Raising a lower bound a few Pauli strings at a time: 8 electrons in 6 orbitals of methyl hydroperoxide with its C–O2–O3–H7 dihedral at 120°

Methyl hydroperoxide (CH₄O₂, SMILES COO, with its heavy atoms numbered from the left), turned about its O2–O3 bond so that the dihedral C–O2–O3–H7 is 120° (from 180°). Bond lengths in Å: C–O2 1.40; O2–O3 1.43. We keep 8 electrons in 6 localized RHF/cc-pVDZ orbitals, and freeze the other 18. Filled in the mean field: 1 = σ(C–O2), 2 = sp(O2), 3 = σ(O2–O3), 4 = p(O2). Empty: 5 = σ*(O2–O3), 6 = σ*(C–O2).

We keep only the states in which each of the orbital pairs (1, 6) and (3, 5) holds one up and one down electron. Orbitals 2 and 4 stay full. Each electron is then a qubit, which is 0 in the first orbital of its pair and 1 in the second. Qubits 1 and 2 are the pairs' up electrons, and 3 and 4 their down electrons. Leaving out states can only raise the energy, so a lower bound for these qubits is not one for the whole active space. In Pauli strings, with rounded coefficients in millihartree and without its constant or any very small terms, H is defined as the average of this sum and its image under the exchange of qubits 1 ↔ 3 and 2 ↔ 4:
63 X1 − 1086 Z1 − 49 X2 − 755 Z2 − 109 X1X2 + 8 X1Z2 + 3 Y1Y2 + 22 Z1X2 − 2 Z1Z2 + 174 X1X3 − 88 X1Z3 + 30 Z1Z3 − 142 X1X4 + 16 X1Z4 + 36 Z1X4 + 223 X2X4 − 9 X2Z4 + 14 Z2Z4

E₀ is the lowest eigenvalue of this H. Its energy is linear in the moments, the expectation values of Pauli strings. As H is real, we can take the state to be real, so that strings with an odd number of Y's have moment zero. We also average the state over the exchange, so that a string and its image have the same moment. Minimizing ⟨H⟩ over all values of the moments that meet a chosen set of necessary conditions is a semidefinite program, and gives a lower bound (the moment or sum-of-squares hierarchy, or bootstrap).

The conditions that we impose are:
- Box bounds: every moment is within ±1.
- The square O†O has ⟨O†O⟩ ≥ 0 for every real combination O of the operators in a chosen basis, so that their moment matrix ⟨A†B⟩ is positive semidefinite. The basis can hold 1 and any string on one or two qubits, times i if it has an odd number of Y's. Products follow from X² = Y² = Z² = 1, XY = iZ, YZ = iX and ZX = iY. A moment enters the program when it first appears in H or in a condition, so a larger basis can bring new unknowns. So we test a candidate on the known part of its matrix, leaving out the operators whose products with it are new moments.

This H is small enough to diagonalize, so we do that first. To make a trial state, we take the main kets of the exact lowest state, and optimize and round their amplitudes. This trial state, which we don't normalize, gives an upper bound. Its kets give the qubits in order, with Z = 1 on 0 and Z = −1 on 1.
ψ = 100|0000⟩ − 14|0101⟩ − 8|1010⟩ + 3|0110⟩ + 3|1001⟩ + 2|1100⟩ + 2|0011⟩ + |1111⟩
Its energy is U ≈ −1849.664, and its correlation energy, counted from its first ket, is 51. By the gap we mean U minus the lower bound, and by a gain or loss a rise or fall of the lower bound. We also use E₀ to judge our progress and decide when to stop.

We start with these operators in the basis:
Basis: 1
The bound is then −2829.

At each step we look for single operators or small groups that would rule out the current minimizer, and shortlist them, mainly by cheap estimates that use ψ. We try each candidate by solving again, and keep the one that raises the bound most per operator. Those that we show or work through are picked afterwards: the winner, and a sample that favours large gains and violations. Choices are made before rounding, and ties or very near ties are broken arbitrarily. Gains, losses and computed bounds follow from the rounded gaps, so a very small gain or loss shows as zero. Moments, matrix entries, weights and other diagnostics are each rounded from unrounded values, so they can disagree in the last digits, or show as zero when small. Numbers are computed in floating point unless they are called proved. Proved bounds are rounded outwards, and the windows between them come from the printed numbers, as do percentages. By the minimizer we mean the optimal moments, taken near their analytic centre if they aren't unique.

The dual solution is a certificate: it writes ⟨H⟩ as the bound plus nonnegative terms, such as weighted squares. A term's slack is its value in ψ, so the slacks add up to the gap and show where the bound, or ψ, falls short. In a tight certificate, an operator's square can therefore have a large weight only if the operator nearly annihilates ψ. A certificate's split into squares isn't unique, so squares that we quote in different places can come from different splits.

Step 1. The gap is 979. We try 22 candidates, and show 9.
(a) The minimizer has ⟨X1⟩ = −1 (0.00 in ψ; coefficient 63 in ⟨H⟩, counting every term with this moment), ⟨X2⟩ = 1 (0.00 in ψ; coefficient −49 in ⟨H⟩), ⟨X1X2⟩ = 1 (0.03 in ψ; coefficient −109 in ⟨H⟩), ⟨X1X3⟩ = −1 and ⟨X1X4⟩ = 1. For O = X1 − X1X2 + X1X3 + 1,
⟨O†O⟩ = 4 − 2⟨X2⟩ + 4⟨X1⟩ − 2⟨X1X4⟩ − 2⟨X1X2⟩ + 2⟨X1X3⟩ = 4.00 − 2.00 − 4.00 − 2.00 − 2.00 − 2.00 = −8.00, against 3.5 in ψ.
Adding X1, X1X2 and X1X3 would constrain ⟨X1X3⟩, ⟨X1X4⟩, ⟨X1X2⟩, ⟨X1⟩ and ⟨X2⟩, whose box-bound terms have slack 147 + 135 + 106 + 63 + 49 = 500. They gain 284, though none of them helps alone.
(b) The minimizer has ⟨X2X4⟩ = −1 (−0.27 in ψ; coefficient 223 in ⟨H⟩). For O = X1X2 + X1X4 − 1,
⟨O†O⟩ = 3 + 2⟨X2X4⟩ − 2⟨X1X2⟩ − 2⟨X1X4⟩ = 3.00 − 2.00 − 2.00 − 2.00 = −3.00, against 2.3 in ψ.
Adding X1X2 and X1X4 would constrain ⟨X2X4⟩, ⟨X1X4⟩ and ⟨X1X2⟩, whose box-bound terms have slack 162 + 135 + 106 = 403. They gain 208, though neither helps alone.
Gains from other candidates: X1, X1X2 and X1Z3 → 198; X1, X1X2 and X1X4 → 272; Z1, X3 and X4 → 198; X2, X1X2 and X2Z3 → 198; X3, X1X3 and X3X4 → 284; X1Z3, X2Z3 and Z3X4 → 262; X2X3 and X2X4 → 208.
We keep X1X2 and X1X4. The new certificate has X1X2 in the square of X1X4 + 0.77 X1X2 − 0.49, with weight 145, and its cross terms with X1X2 supply all of the coefficient −109 of ⟨X1X2⟩ in ⟨H⟩.

In tables, O combines the new operators, and perhaps some already in the basis, so that its square has a negative average at the minimizer.

Step 2. The gap is 771. We try 40 candidates, and show 7.
Terms with most slack, taking at most one from each block: the square of X1X4 + 0.77 X1X2 − 0.49 with weight 145 has 195; 174(1 + ⟨X1X3⟩) has 147; 88(1 − ⟨X1Z3⟩) has 88.
The off-diagonal moments that lower the minimizer's energy most, relative to ψ, are ⟨X1X3⟩ = −1 (−0.16 in ψ; coefficient 174 in ⟨H⟩), ⟨X2X4⟩ = −0.88 (−0.27 in ψ; coefficient 223 in ⟨H⟩) and ⟨X1Z3⟩ = 1 (0.00 in ψ; coefficient −88 in ⟨H⟩).
The minimizer has ⟨X2X4⟩ = −0.88 (−0.27 in ψ; coefficient 223 in ⟨H⟩) and ⟨Z2⟩ = 1. For O = X1X2 + 0.8 iX1Y2 + 0.7 X1X4,
⟨O†O⟩ = 2.13 − 1.6⟨Z2⟩ + 1.4⟨X2X4⟩ = 2.13 − 1.60 − 1.23 = −0.70, against 0.22 in ψ.
Adding iX1Y2 would constrain ⟨Z2⟩, whose box-bound term has slack 31. It gains 115.
Other candidates:
add | O | ⟨O†O⟩ | in ψ | gain
X1 | X1 − X1X2 − X1X4 | −2.8 | 2.5 | 64
iY2 | X1X2 − 0.8 iY2 + 0.7 X1X4 | −0.70 | 1.8 | 8
X1Z3 | X1X2 + X1Z3 + X1X4 | −2.8 | 2.5 | 54
iX1Y4 | X1X4 + 0.8 iX1Y4 + 0.7 X1X2 | −0.70 | 0.22 | 152
X2X3 | X2X3 + 0.8 X1X2 − 0.4 | −0.19 | 1.5 | 9
X3Z4 | X3Z4 − 0.7 X1X4 + 1.2 | −0.59 | 2.8 | 2
We keep iX1Y4. To see why iX1Y4 and X1X4 go together, note that iX1Y4|0000⟩ = −X1X4|0000⟩. So this ket of ψ is annihilated by iX1Y4 + X1X4. Its square averages to 0.082 in ψ, against 1.0 for iX1Y4 alone. The new certificate has iX1Y4 in the square of X1X4 + 0.99 iX1Y4 + 0.29 X1X2 − 0.19, with weight 380.

Step 3. The gap is 619. We try 39 candidates, and show 9.
(a) The minimizer has ⟨X1⟩ = −1 (0.00 in ψ; coefficient 63 in ⟨H⟩), ⟨X2⟩ = 1 (0.00 in ψ; coefficient −49 in ⟨H⟩), ⟨X1Z3⟩ = 1 (0.00 in ψ; coefficient −88 in ⟨H⟩), ⟨Z1⟩ = 1, ⟨X1X2⟩ = 1 and ⟨Z1X4⟩ = −1. For O = X1 − X1X2 − X1Z3 + 1,
⟨O†O⟩ = 4 − 2⟨X2⟩ − 2⟨Z1⟩ + 2⟨X1⟩ + 2⟨Z1X4⟩ − 2⟨X1X2⟩ − 2⟨X1Z3⟩ = 4.00 (diagonal) − 12.00 (cross terms) = −8.00, against 2.0 in ψ.
Adding X1 and X1Z3 would constrain ⟨X1Z3⟩, ⟨X1⟩, ⟨X2⟩, ⟨Z1X4⟩ and 2 more, whose box-bound terms have slack 88 + 63 + 49 + 36 + 38 = 274. They gain 252, and separately they gain 88 and 92.
(b) For O = X1X2 + X1Z3 − 1,
⟨O†O⟩ = 3 + 2⟨Z1X4⟩ − 2⟨X1X2⟩ − 2⟨X1Z3⟩ = 3.00 − 2.00 − 2.00 − 2.00 = −3.00, against 2.9 in ψ.
Adding X1Z3 would constrain ⟨X1Z3⟩, ⟨Z1X4⟩ and ⟨Z1X2⟩, whose box-bound terms have slack 88 + 36 + 22 = 146. It gains 92.
Gains from other candidates: X1 → 88; X1, iY1 and X1X3 → 334; X1, X1X3 and X1Z3 → 334; Z1 → 74; iY1X2 → 67; Z2Z4 → 13; X3X4 → 56.
We keep X1 and X1Z3. Note that X1|0000⟩ = X1Z3|0000⟩. So this ket of ψ is annihilated by X1 − X1Z3. Its square averages to 0.030 in ψ, against 1.0 for X1 alone. The new certificate has X1 in the square of X1Z3 − 0.98 X1 + 0.03 X1X4 − 0.06 + …, with weight 555, and its cross terms with X1 supply all of the coefficient 63 of ⟨X1⟩ in ⟨H⟩.

Step 4. The gap is 367. We try 45 candidates, and show 9.
Off the diagonal, the energy is lowered most by ⟨X1X3⟩ = −1 (−0.16 in ψ; coefficient 174 in ⟨H⟩), ⟨X1X2⟩ = 0.94 (0.03 in ψ; coefficient −109 in ⟨H⟩), ⟨X1Z3⟩ = 0.45 (0.00 in ψ; coefficient −88 in ⟨H⟩) and ⟨X1Z4⟩ = −1 (0.00 in ψ; coefficient 16 in ⟨H⟩).
The minimizer has ⟨Z2Z4⟩ = −1 (0.99 in ψ), ⟨X1Z2⟩ = −1 (0.00 in ψ; coefficient 8 in ⟨H⟩), ⟨X1Z4⟩ = −1 (0.00 in ψ; coefficient 16 in ⟨H⟩), ⟨X1⟩ = 0.41 and ⟨Z2⟩ = 0.99. For O = X1Z2 + X1Z4 − 0.9 X1 + 0.9,
⟨O†O⟩ = 3.62 + 2⟨Z2Z4⟩ − 3.6⟨Z2⟩ + 1.8⟨X1Z2⟩ + 1.8⟨X1Z4⟩ − 1.62⟨X1⟩ = 3.62 − 2.00 − 3.56 − 1.80 − 1.80 − 0.66 = −6.20, against 2.2 in ψ.
Adding X1Z2 and X1Z4 would bring in the new moment ⟨Z1Z4⟩, and constrain ⟨Z2Z4⟩, ⟨X1Z4⟩, ⟨X2Z4⟩ and ⟨X1Z2⟩, whose box-bound terms have slack 28 + 16 + 9 + 8 = 61. They gain 66, and separately they gain 19 and 29.
Other candidates:
add | O | ⟨O†O⟩ | in ψ | gain
iY1 | X1 + iY1 − X1Z3 | −3.0 | 1.1 | 66
Z1 | Z1 + 0.9 X1X2 − 1.4 | −1.4 | 0.95 | 77
Z2 | Z2 + 0.8 X1 − 0.8 | −1.4 | 0.75 | 46
iY3 | X1Z3 − 0.7 X1 + 0.7 iY3 | −0.82 | 0.38 | 160
X1Z2, X1X3 | X1Z2 + X1X3 − 0.7 X1X4 + 0.8 | −4.7 | 2.8 | 114
iY1Z2 | X1 + 0.9 iY1Z2 + 0.6 X1X2 − 0.9 | −0.49 | 1.2 | 2
X1X3 | X1X3 − X1X4 − 0.6 iX1Y4 + 0.6 | −1.4 | 1.3 | 82
X1Z4 | X1X2 − X1Z4 − 1 | −2.9 | 2.9 | 29
We keep iY3.

Step 5. The gap is 206.5. We try 48 candidates, and show 9.
Terms with most slack: the square of X1X2 + 0.8 X1Z3 + 0.7 X1X4 − 1.03 + … with weight 45 has 75; 30(1 + ⟨Z1Z3⟩) has 60; 14(1 + ⟨Z2Z4⟩) has 28.
(a) The minimizer has ⟨Z2Z4⟩ = −1 (0.99 in ψ), ⟨X1Z2⟩ = −1 (0.00 in ψ; coefficient 8 in ⟨H⟩), ⟨X1Z4⟩ = −1 (0.00 in ψ; coefficient 16 in ⟨H⟩), ⟨X1⟩ = 0.40 and ⟨Z2⟩ = 0.99. For O = X1Z2 + X1Z4 − 0.9 X1 + 0.9,
⟨O†O⟩ = 3.62 + 2⟨Z2Z4⟩ − 3.6⟨Z2⟩ + 1.8⟨X1Z2⟩ + 1.8⟨X1Z4⟩ − 1.62⟨X1⟩ = 3.62 − 2.00 − 3.56 − 1.80 − 1.80 − 0.65 = −6.19, against 2.2 in ψ.
Adding X1Z2 and X1Z4 would bring in the new moment ⟨Z1Z4⟩, and constrain ⟨Z2Z4⟩, ⟨X1Z4⟩, ⟨X2Z4⟩ and ⟨X1Z2⟩, whose box-bound terms have slack 28 + 16 + 9 + 8 = 61. They gain 65.3, and separately they gain 18.6 and 28.9.
(b) The minimizer has ⟨X1X2⟩ = 0.94 (0.03 in ψ; coefficient −109 in ⟨H⟩). For O = X1X4 − 0.7 X1X3 + 0.7 iX1Y4,
⟨O†O⟩ = 1.98 − 1.4⟨X1X2⟩ − 1.4⟨Z2⟩ = 1.98 − 1.32 − 1.39 = −0.73, against 0.60 in ψ.
Adding X1X3 gains 72.1.
Gains from other candidates: iY1 → 64.1; Z1 and Z3 → 121.5; X3 and iZ1Y3 → 64.4; iY4 → 22.9; Z4 → 19.9; iY1X2 → 47.8; iY1Z3 → 64.6.
We keep X1X3.

Step 6. The gap is 134.4. We try 39 candidates, and show 8.
Terms with most slack: 30(1 + ⟨Z1Z3⟩) has 60; 14(1 + ⟨Z2Z4⟩) has 28; 16(1 + ⟨X1Z4⟩) has 16.
Off the diagonal, the energy is lowered most by ⟨X1Z4⟩ = −1 (0.00 in ψ; coefficient 16 in ⟨H⟩), ⟨X1X4⟩ = 0.13 (0.05 in ψ; coefficient −142 in ⟨H⟩), ⟨X2Z4⟩ = 1 (0.00 in ψ; coefficient −9 in ⟨H⟩) and ⟨X1Z3⟩ = 0.10 (0.00 in ψ; coefficient −88 in ⟨H⟩).
add | O | ⟨O†O⟩ | in ψ | gain
iY1 | X1 + iY1 − X1Z3 | −2.9 | 1.1 | 58.8
Z2 | Z2 + 0.7 X1 − 0.7 | −0.77 | 0.64 | 5.7
X3, iZ1Y3 | X3 + iY3 − iZ1Y3 | −2.9 | 1.1 | 60.2
Z3 | X1 − Z3 − X1Z3 + 1 | −0.24 | 0.061 | 2.8
X1Z2 | X1Z2 + 0.6 X1X3 − 0.6 X1X4 + 0.6 | −1.7 | 1.9 | 28.4
iX1Y3, iY1X3 | X1X3 + iX1Y3 + iY1X3 | −2.9 | 1.1 | 71.2
iY1Z3 | X1 − X1Z3 − iY1Z3 | −2.9 | 1.1 | 60.3
X1Z4 | X1Z4 − 0.6 X1X2 + 0.6 X1X3 + 0.6 | −1.7 | 1.9 | 30.1
We keep iY1Z3. Note that iY1Z3|0000⟩ = −X1Z3|0000⟩. So this ket of ψ is annihilated by iY1Z3 + X1Z3. Its square averages to 0.030 in ψ, against 1.0 for iY1Z3 alone. The new certificate has iY1Z3 in the square of X1Z3 + 0.63 iY1Z3 − 0.36 X1 + 0.15 iY3 + …, with weight 303.

Step 7. The gap is 74.1. We try 42 candidates, and show 10.
Terms with most slack: 14(1 + ⟨Z2Z4⟩) has 28; 16(1 + ⟨X1Z4⟩) has 16; 9.0(1 − ⟨X2Z4⟩) has 9.
(a) The minimizer has ⟨X1Z2⟩ = −1 (0.00 in ψ; coefficient 8 in ⟨H⟩) and ⟨Z1Z3⟩ = 1. For O = X1 + 0.7 Z2 + 0.7 iY1Z3,
⟨O†O⟩ = 1.98 + 1.4⟨X1Z2⟩ − 1.4⟨Z1Z3⟩ = 1.98 − 1.40 − 1.40 = −0.82, against 0.59 in ψ.
Adding Z2 would bring in the new moments ⟨X1Z2X3⟩, ⟨X1Z2Z3⟩ and ⟨X1Z2X4⟩, and constrain ⟨X1Z2⟩, whose box-bound term has slack 8. It gains 8.0.
(b) The minimizer has ⟨X1Z4⟩ = −1 (0.00 in ψ; coefficient 16 in ⟨H⟩), ⟨X2Z4⟩ = 1 (0.00 in ψ; coefficient −9 in ⟨H⟩), ⟨X1X2⟩ = 0.03, ⟨X1X3⟩ = −0.15 and ⟨X1X4⟩ = 0.13. For O = X1Z4 − 0.6 X1X2 + 0.6 X1X3 + 0.6,
⟨O†O⟩ = 2.08 − 1.2⟨X2Z4⟩ + 1.2⟨X1Z2⟩ + 1.2⟨X1Z4⟩ − 0.72⟨X1X4⟩ − 0.72⟨X1X2⟩ + 0.72⟨X1X3⟩ = 2.08 (diagonal) − 3.82 (cross terms) = −1.74, against 1.9 in ψ.
Adding X1Z4 would bring in the new moment ⟨Z1Z2Z3⟩, and constrain ⟨X1Z4⟩, ⟨X2Z4⟩, ⟨X1Z2⟩ and ⟨Z1Z2⟩, whose box-bound terms have slack 16 + 9 + 8 + 0 = 33. It gains 29.8.
Gains from other candidates: Z1 → 7.7; Z2 and Z4 → 49.3; X1Z2 → 28.1; X1Z2 and X1Z4 → 57.2; iY2Z3 → 3.0; Z2X3 → 7.3; Z2Z3 and Z3Z4 → 24.9; X2Z4 → 7.7.
We keep X1Z4. Note that X1Z4|0000⟩ = X1|0000⟩. So this ket of ψ is annihilated by X1Z4 − X1. Its square averages to 0.082 in ψ, against 1.0 for X1Z4 alone. The new certificate has X1Z4 in the square of X1X4 + 0.95 iX1Y4 − 0.77 X1Z4 + 0.68 X1 − 0.36 + …, with weight 29, and its cross terms with X1Z4 supply all of the coefficient 16 of ⟨X1Z4⟩ in ⟨H⟩.

Step 8. The gap is 44.3. We try 39 candidates, and show 8.
Terms with most slack: 14(1 + ⟨Z2Z4⟩) has 28; the square of X1Z3 − 0.79 X1 + 0.64 X1X4 + 0.6 iX1Y4 + … with weight 309 has 10.
Off the diagonal, the energy is lowered most by ⟨X1X4⟩ = 0.12 (0.05 in ψ; coefficient −142 in ⟨H⟩), ⟨X1Z3⟩ = 0.08 (0.00 in ψ; coefficient −88 in ⟨H⟩) and ⟨X1Z4⟩ = −0.26 (0.00 in ψ; coefficient 16 in ⟨H⟩).
add | O | ⟨O†O⟩ | in ψ | gain
Z2, Z4, Z2Z4 | Z2 + Z4 − Z2Z4 − 1 | −7.6 | 0.31 | 29.8
Z2, Z2Z4 | Z2 − Z2Z4 − 1 | −2.8 | 1.2 | 27.9
iX1Y2 | X1X2 + 0.9 iX1Y2 + 0.8 X1Z4 − 0.7 X1 + 0.3 X1X4 | −0.15 | 0.066 | 2.5
X1Z2 | X1 − X1Z2 − X1Z4 | −2.8 | 1.2 | 27.4
iY1Z2, iY1Z4 | iY1Z2 + X1Z3 + iY1Z4 | −2.8 | 1.2 | 25.6
iZ1Y2 | X1 + 0.7 iZ1Y2 + 0.7 iY1Z3 | −0.82 | 0.51 | 3.0
Z2Z4 | X1Z4 + Z2Z4 + 0.8 iY1Z3 + 1.1 | −0.63 | 4.5 | 2.0
Y3Y4 | Y3Y4 + 0.9 X1Z4 − 0.8 X1Z3 + 1.1 | −0.52 | 2.2 | 2.3
We keep X1Z2. Note that X1Z2|0000⟩ = X1|0000⟩. So this ket of ψ is annihilated by X1Z2 − X1. Its square averages to 0.082 in ψ, against 1.0 for X1Z2 alone. The new certificate has X1Z2 in the square of X1 − 0.69 X1X4 − 0.65 iX1Y4 − 0.58 X1Z2 + …, with weight 25.

If a square averages to −v at the minimizer, forcing it up to zero should raise the bound by about kv²/2, where k is its stiffness. A new operator often gains more than that, since it allows other squares too. One extra solve gives the stiffness of every square: 1/k = gᵀ(∇²Φ)⁻¹g, where g is the gradient of that average with respect to the independent moments, and Φ = −μ Σ log det is the interior-point solver's barrier, summed over the blocks and scalar inequalities, at the central path's point with μ = gap/200. These estimates can be a poor guide, so we leave them out at steps where box bounds account for much of the gap, and out of a step's table, or its set of worked examples, if that has an estimate far above the gap.

Step 9. The gap is 16.88. We try 42 candidates, and show 8.
(a) The minimizer has ⟨X1Z4⟩ = −0.23 (0.00 in ψ; coefficient 16 in ⟨H⟩), ⟨X1Z3⟩ = 0.07, ⟨Z1Z3⟩ = 1 and ⟨Z1Z4⟩ = 0.94. For O = X1X3 + 0.9 Y1Y3 + 0.8 X1Z2 − 0.8 X1Z3,
⟨O†O⟩ = 3.09 − 1.8⟨Z1Z3⟩ + 1.6⟨X1Z4⟩ − 1.44⟨X1Z3⟩ − 1.28⟨Z1Z4⟩ = 3.09 − 1.80 − 0.37 − 0.10 − 1.20 = −0.38, against 0.086 in ψ.
Adding Y1Y3 would bring in the new moments ⟨Y1Y3⟩ and ⟨Y1Y2Z3⟩, and give the enlarged matrix the lowest eigenvalue −0.16, whose eigenvector's square has stiffness 43, which suggests a gain of 0.55. It gains 6.54.
(b) The minimizer has ⟨Y1Y2⟩ = −1 (−0.05 in ψ; coefficient 3 in ⟨H⟩) and ⟨Z1⟩ = 0.99. For O = iX1Y3 + 0.7 X1X3 + 0.7 iX1Y4,
⟨O†O⟩ = 1.98 − 1.4⟨Z1⟩ + 1.4⟨Y1Y2⟩ = 1.98 − 1.39 − 1.40 = −0.81, against 0.53 in ψ.
Adding iX1Y3 would give eigenvalue −0.59 and stiffness 200, so we expect 35, except that a gain can't exceed the gap. It gains 12.87.
Gains from other candidates: iY1 and iY2 → 3.79; Z2 → 0.16; Z3 → 2.93; iY1X3 → 2.93; iY2Z3 → 2.95; Z3Z4 → 1.31.
We keep iX1Y3.

Step 10. The gap is 4.01. We try 29 candidates, and show 8.
add | lowest eigenvector of the enlarged matrix | eigenvalue −v | eigenvector's square in ψ | k | kv²/2 | gain
iY1 | 0.6 X1X4 − 0.6 iY1 + 0.5 iX1Y4 − 0.2 X1Z3 + … | −0.022 | 0.0062 | 2700 | 0.65 | 0.93
Z1 | 0.6 X1Z3 + 0.5 Z1 + 0.2 iY1Z3 − 0.5 + … | −0.0027 | 0.0081 | 170000 | 0.62 | 0.55
Z2, Z4, Z2Z4 | 0.5 Z2 + 0.5 Z4 − 0.5 Z2Z4 − 0.5 | −0.089 | 0.077 | 1900 | 7.5 | 1.10
Z2, iY2X4, Z2Z4 | 0.8 Z2 − 0.4 Z2Z4 + 0.2 iY2X4 − 0.4 | −0.053 | 0.0046 | 6400 | 9.0 | 2.24
Z3 | 0.6 X1Z3 + 0.4 Z3 − 0.3 X1 − 0.4 + … | −0.0029 | 0.0025 | 110000 | 0.46 | 0.20
iX1Y2 | 0.6 X1X2 + 0.5 iX1Y2 + 0.5 X1Z3 + 0.2 iY1Z3 + … | −0.019 | 0.011 | 3400 | 0.61 | 0.91
iY1X2 | 0.6 iY1Z3 + 0.5 iY1X2 + 0.5 X1X2 + 0.4 X1Z3 + … | −0.033 | 0.014 | 920 | 0.50 | 0.45
Y1Y2 | 0.7 X1Z3 + 0.5 X1X2 + 0.4 Y1Y2 + 0.2 iY1Z3 + … | −0.021 | 0.019 | 2500 | 0.55 | 0.76
We keep iY1.

Step 11. The gap is 3.08. We try 28 candidates, and show 7.
Terms with most slack: the square of X1 − 0.55 X1Z2 − 0.54 X1Z4 − 0.41 X1X3 + … with weight 24 has 2.2.
The minimizer has ⟨Y1Y3⟩ = 0.076 (0.16 in ψ; coefficient 0 in ⟨H⟩), ⟨Z1⟩ = 0.985 and ⟨X1X3⟩ = −0.153. For O = X1X3 − 0.9 Z1 + 0.9 iX1Y3 + 1,
⟨O†O⟩ = 3.62 − 3.6⟨Z1⟩ + 2⟨X1X3⟩ + 1.62⟨Y1Y3⟩ = 3.620 − 3.546 − 0.306 + 0.123 = −0.109, against 0.023 in ψ.
Adding Z1 would bring in the new moment ⟨Y1Y4⟩, and give eigenvalue −0.035 and stiffness 480, so we expect 0.29. It gains 0.20.
Gains from other candidates: X3 → 0.15; Y1Y3 and Z1Z3 → 0.20; Z1X3 → 0.16; iZ1Y3 → 0.13; Z1Z3 → 0.19; X3Z4 → 0.03.
We keep Z1.

Step 12. The gap is 2.881. We try 33 candidates, and show 7.
add | O | ⟨O†O⟩ | in ψ | gain
Z2, Z4, Z2Z4 | Z2 + Z4 − Z2Z4 − 1 | −0.36 | 0.31 | 1.223
Z2, iY2X4, Z2Z4 | Z2 − 0.5 Z2Z4 + 0.3 iY2X4 − 0.5 | −0.084 | 0.0063 | 2.409
iY4 | iY1 + 0.9 X1Z3 + 0.4 X1 − 0.3 X1Z4 + 0.1 iY4 | −0.0032 | 0.012 | 0.060
Z4, iX2Y4, Z2Z4 | Z4 − 0.5 Z2Z4 + 0.3 iX2Y4 − 0.5 | −0.084 | 0.0063 | 2.272
Z1Z2, Z1Z4, Z2Z4 | Z1Z2 + Z1Z4 − Z2Z4 − 1 | −0.25 | 0.40 | 1.371
iY1Z4 | X1 + iY1 − X1Z4 − iY1Z4 | −0.045 | 0.016 | 0.013
Z1X4 | X1 + 0.7 iY1 + 0.7 X1Z3 − 0.6 X1Z4 − 0.42 X1Z2 − 0.08 Z1X4 | −0.0039 | 0.081 | 0.064
We keep Z2, iY2X4 and Z2Z4. The new certificate has Z2 in the square of X1X4 + 0.98 iX1Y4 + 0.57 Z2 − 0.36 Z2Z4 + …, with weight 77.

Step 13. The gap is 0.472. We try 49 candidates, and show 6.
add | eigenvector | −v | in ψ | k | kv²/2 | gain
X2, Z1X2 | 0.5 X1X4 + 0.5 iX1Y4 − 0.5 Z1X2 + 0.4 X2 + … | −0.026 | 0.0050 | 23 | 0.008 | 0.013
X4 | 0.6 iY1 + 0.6 X1 − 0.3 X1Z4 − 0.05 X4 + … | −0.0014 | 0.0011 | 3900 | 0.004 | 0.009
Z1X3 | 0.5 iY1 + 0.5 X1Z3 − 0.5 iY3 − 0.4 Z1X3 + … | −0.00090 | 0.0020 | 2600 | 0.001 | 0.003
iY2X3 | 0.8 Z2 − 0.2 Z2Z4 − 0.04 iY2X3 − 0.4 + … | −0.00088 | 0.00073 | 38000 | 0.015 | 0.065
Y2Y3 | 0.7 Z2 − 0.2 Z2Z4 − 0.03 Y2Y3 − 0.5 + … | −0.00078 | 0.00065 | 110000 | 0.033 | 0.068
iX2Y4 | 0.6 iY1 + 0.5 iX2Y4 − 0.5 iY2X4 + 0.3 X1 + … | −0.023 | 0.0039 | 16 | 0.004 | 0.007
We keep Y2Y3.

With 17 operators added, the bound is −1850.068 and the gap is 0.404. We stop here, because little is left to gain in this way.

Putting every allowed operator into the basis would leave a gap of 0.285.

The sum-of-squares certificate for the conditions that we chose, rounded to rational numbers and verified in exact arithmetic, proves E₀ ≥ −1850.069. These are some of its main squares:
weight | operator | slack
457 | X1X3 + 0.98 iX1Y3 − 0.08 X1X4 + 0.18 + … | 0.204
356 | X1X4 + 0.96 iX1Y4 + 0.28 X1X2 − 0.08 + … | 0.142
60 | Z1 − 0.39 iY1 − 0.39 X1 − 0.99 + … | 0.030
34 | Z2 + 0.28 iY2X4 − 0.26 Z2Z4 − 0.7 + … | 0.029
0.44 | iY1 + 0.92 X1 − 0.76 iY1Z3 − 0.7 X1Z3 + … | 0.0003

With the trial state, we have proved −1850.069 ≤ E₀ ≤ −1849.664, a window of 0.405, or 0.79% of ψ's correlation energy. Our earlier diagonalization gave E₀ ≈ −1849.949, so the lower bound is off by 0.120 and the upper by 0.285.